Testing a trial state with one node for a linear-plus-quadratic potential on the half-line

(a) A particle on the half-line x > 0, with ψ(0) = 0, has H = −d²/dx² + V with V = 2x² + x/2 (ħ²/2m = 1). E₀ < E₁ < … are its levels. Writing ψ = xf(x) makes f a radial function in 3 dimensions, with ∇²f = f″ + 2f′/x and weight x². The state f = (x − 6/5)φ with φ = x e^(−3x) has as many nodes as the eigenfunction of E₁, and mean energy C. Prove or refute the claim E₁ ≤ C.
(b) As in (a), with V = 9x² + x/2, f = (x − 4/5)φ and φ = x e^(−4x).

Bounds are rounded outwards (lower ones down, upper ones up), and C is rounded towards E₁. Gaps and percentages come from the rounded numbers as printed.

(a) The variational principle covers the trial state only if it is orthogonal to the exact lowest state. Here f′/φ = −3x + 28/5 − 6/(5x). Averaging over the normalized φ², ⟨xⁿ⁺¹⟩/⟨xⁿ⟩ = (n + 5)/6, so ⟨1/x²⟩ = 3, ⟨1/x⟩ = 3/2, ⟨x⟩ = 5/6, ⟨x²⟩ = 5/6, ⟨x³⟩ = 35/36 and ⟨x⁴⟩ = 35/27. Then
  norm = ⟨x² − 12x/5 + 36/25⟩ = 5/6 − 2 + 36/25 = 41/150
  kinetic = ⟨9x² − 168x/5 + 964/25 − 336/(25x) + 36/(25x²)⟩ = 15/2 − 28 + 964/25 − 504/25 + 108/25 = 111/50
  potential = ⟨2x⁴ − 43x³/10 + 42x²/25 + 18x/25⟩ = 70/27 − 301/72 + 7/5 + 3/5 = 89/216
so C = (111/50 + 89/216)/(41/150) = 14213/1476 < 9.63.

The harmonic potential V₀ = 49x²/25 has levels eₙ = (7/5)(4n + 3). Since
  V − V₀ = x²/25 + x/2 ≥ 0
min–max gives E₁ ≥ 49/5. That exceeds C, so the claim is false.

A second Ritz value is always an upper bound. Take φ = x^(3/2) e^(−3x) and the orthogonal χ = (x − 1)φ. Matrix elements are taken as (g, Hh) = ∫(g′h′ + Vgh). Averaging over the normalized φ², ⟨xⁿ⁺¹⟩/⟨xⁿ⟩ = (n + 6)/6, so ⟨1/x²⟩ = 9/5, ⟨1/x⟩ = 6/5, ⟨x⟩ = 1, ⟨x²⟩ = 7/6, ⟨x³⟩ = 14/9 and ⟨x⁴⟩ = 7/3. Then
  (φ, Hφ) = ⟨2x² + x/2 + 9 − 9/x + 9/(4x²)⟩ = 7/3 + 1/2 + 9 − 54/5 + 81/20 = 61/12
  (φ, Hχ) = ⟨2x³ − 3x²/2 + 17x/2 − 21 + 51/(4x) − 9/(4x²)⟩ = 28/9 − 7/4 + 17/2 − 21 + 153/10 − 81/20 = 1/9
  (χ, Hχ) = ⟨2x⁴ − 7x³/2 + 10x² − 65x/2 + 157/4 − 33/(2x) + 9/(4x²)⟩ = 14/3 − 49/9 + 35/3 − 65/2 + 157/4 − 99/5 + 81/20 = 17/9
  ‖χ‖² = ⟨x² − 2x + 1⟩ = 7/6 − 2 + 1 = 1/6
The Ritz values solve (E − 61/12)(E − 34/3) = 2/27, so E₀ ≤ 197/24 − √((25/8)² + 2/27) < 5.08 and E₁ ≤ 197/24 + √((25/8)² + 2/27) < 11.35.

So 9.80 ≤ E₁ ≤ 11.35, a gap of 26% of the spacing E₁ − E₀ (5.89). Numerically (uncertified) E₁ ≈ 10.605. On the same scale the lower bound misses it by 14%, and the upper by 13%.

(b) Here f′/φ = −4x + 26/5 − 4/(5x). Averaging over the normalized φ², ⟨xⁿ⁺¹⟩/⟨xⁿ⟩ = (n + 5)/8, so ⟨1/x²⟩ = 16/3, ⟨1/x⟩ = 2, ⟨x⟩ = 5/8, ⟨x²⟩ = 15/32, ⟨x³⟩ = 105/256 and ⟨x⁴⟩ = 105/256. Then
  norm = ⟨x² − 8x/5 + 16/25⟩ = 15/32 − 1 + 16/25 = 87/800
  kinetic = ⟨16x² − 208x/5 + 836/25 − 208/(25x) + 16/(25x²)⟩ = 15/2 − 26 + 836/25 − 416/25 + 256/75 = 257/150
  potential = ⟨9x⁴ − 139x³/10 + 124x²/25 + 8x/25⟩ = 945/256 − 2919/512 + 93/40 + 1/5 = 1319/2560
so C = (257/150 + 1319/2560)/(87/800) = 85577/4176 < 20.50.

The isotonic potential V₀ = 9x² − 39/(1600x²) has levels eₙ = 3(4n + 59/20). Since
  x²(V − V₀ − 1/3) = x³/2 − x²/3 + 39/1600 = (1/2)x(x − 1/2)² + (1/6)(x − 3/8)² + 3/3200 ≥ 0
min–max gives E₁ ≥ 417/20 + 1/3 = 1271/60. That exceeds C, so the claim is false.

Take φ = x² e^(−5x) and the orthogonal χ = (x − 7/10)φ. Averaging over the normalized φ², ⟨xⁿ⁺¹⟩/⟨xⁿ⟩ = (n + 7)/10, so ⟨1/x²⟩ = 10/3, ⟨1/x⟩ = 5/3, ⟨x⟩ = 7/10, ⟨x²⟩ = 14/25, ⟨x³⟩ = 63/125 and ⟨x⁴⟩ = 63/125. Then
  (φ, Hφ) = ⟨9x² + x/2 + 25 − 20/x + 4/x²⟩ = 126/25 + 7/20 + 25 − 100/3 + 40/3 = 1039/100
  (φ, Hχ) = ⟨9x³ − 29x²/5 + 493x/20 − 85/2 + 20/x − 14/(5x²)⟩ = 567/125 − 406/125 + 3451/200 − 85/2 + 100/3 − 28/3 = 43/1000
  (χ, Hχ) = ⟨9x⁴ − 121x³/10 + 2871x²/100 − 12951x/200 + 225/4 − 91/(5x) + 49/(25x²)⟩ = 567/125 − 7623/1250 + 20097/1250 − 90657/2000 + 225/4 − 91/3 + 98/15 = 16367/10000
  ‖χ‖² = ⟨x² − 7x/5 + 49/100⟩ = 14/25 − 49/50 + 49/100 = 7/100
The Ritz values solve (E − 1039/100)(E − 16367/700) = 1849/70000, so E₀ ≤ 591/35 − √((4547/700)² + 1849/70000) < 10.39 and E₁ ≤ 591/35 + √((4547/700)² + 1849/70000) < 23.39.

So 21.18 ≤ E₁ ≤ 23.39, a gap of 18% of the spacing E₁ − E₀ (12.2). Numerically (uncertified) E₁ ≈ 21.487. On the same scale the lower bound misses it by 2.5%, and the upper by 16%.